Relaxation rate of a birth–death process with pairwise autocatalysis

A count n = 0, 1, 2, … rises by one at rate b(n) = 12 + 0.1n(n − 1) (inflow + pairwise autocatalysis) and falls by one at rate d(n) = 0.1n(n − 1)(n − 2) + 8n²/(n² + 4) (three-body loss + sigmoidal predation). Bound the generator's gap Δ, with no cut-off on n.

Bounds are rounded outwards (lower ones down, upper ones up), and the constant B in Hardy's inequality is rounded up. Percentages come from the printed bounds.

For any observable f, the differences f(n+1) − f(n) decay under a tridiagonal matrix whose row n is −d(n), a(n) = b(n) + d(n+1), −b(n+1). Constants drop out, so its lowest level is Δ. A positive trial vector with successive ratios v(n) gives Chen's Barta-type bound Δ ≥ inf κ(n), κ = a(n) − d(n)/v(n−1) − b(n+1)v(n).
With v = 1, κ = (3n⁶ + n⁵ + 17n⁴ − 21n³ + 20n² + 540n + 320)/[10(n² + 2n + 5)(n² + 4)], and runs 1.6, 2.2, 113/65, 134/65, 3.30, 5.30, …. Its least value is at n = 0, so Δ ≥ 8/5.

From π(n+1)/π(n) = b(n)/d(n+1), the equilibrium π runs 0.0034, 0.026, 0.077, 0.153, 0.219, 0.224, 0.164, 0.086, 0.034, 0.010, 0.0025, …, with median 5. Hardy's inequality gives Δ ≥ 1/(4B), where B is the largest product of a tail's probability and the resistance Σ1/(πb) between it and the median. From the unrounded π, the largest on each side are 0.259 × 0.864 for n ≤ 3 and 0.134 × 0.726 for n ≥ 7. So Δ ≥ 1/(4 × 0.224) ≥ 1.11.

To force κ ≥ x, take p(n) = b(n+1)v(n) from the pivots p(n) = a(n) − x − b(n)d(n)/p(n−1):
n | b | d | a | p at x = 3.99, rounded down | at 4, up
0 | 12 | 0 | 13.6 | 9.61 | 9.6
1 | 12 | 1.6 | 16 | 10.01 | 10
2 | 12.2 | 4 | 1192/65 | 9.473 | 9.459
3 | 12.6 | 399/65 | 21.4 | 9.245 | 9.224
4 | 13.2 | 8.8 | 3784/145 | 9.541 | 9.504
5 | 14 | 374/29 | 33.2 | 10.28 | 10.21
6 | 15 | 19.2 | 2300/53 | 11.39 | 11.19
7 | 16.2 | 1505/53 | 4873/85 | 12.95 | 12.22
8 | 17.6 | 3496/85 | 6428/85 | 15.73 | 12.39
9 | 19.2 | 4932/85 | 6428/65 | 24.07 | 4.977
10 | 21 | 1036/13 | 127.744 | – | −212.5
As p(9) ≥ b(10), continue with v = 1. Then κ(10 + j) − 3.99 ≥ (30j⁶ + 1810j⁵ + 45271j⁴ + 599832j³ + 4428969j² + 17215988j + 27380200)/[100(j² + 20j + 104)(j² + 22j + 125)] ≥ 0, so Δ ≥ 3.99. The pivot −212.5 shows that a finite block has a level at or below 4, so Δ ≤ 4.

The same two tests, with x optimized:
pivots kept | tail v | Δ ≥ | Δ ≤ | width over the best upper bound | seconds
2 | 1 | 1.73 | 10.3 | 215% | 0.2
4 | 1 | 1.97 | 6.31 | 109% | 0.2
6 | 1 | 3.26 | 4.61 | 34% | 0.2
7 | 1 | 3.74 | 4.25 | 13% | 0.2
9 | 1 | 3.981 | 4.019 | 0.95% | 0.2
11 | 1 | 3.99475 | 3.99596 | 0.030% | 0.2
13 | 1 | 3.99508 | 3.99512 | 0.0010% | 0.2

So 3.99508 ≤ Δ ≤ 3.99512, a width of 0.0010% of the upper bound. Hardy reaches 28% of that bound, and v = 1 reaches 40%. The test function n has ⟨b⟩/Var n ≈ 14.0/2.94, about 1.19 times that bound (uncertified).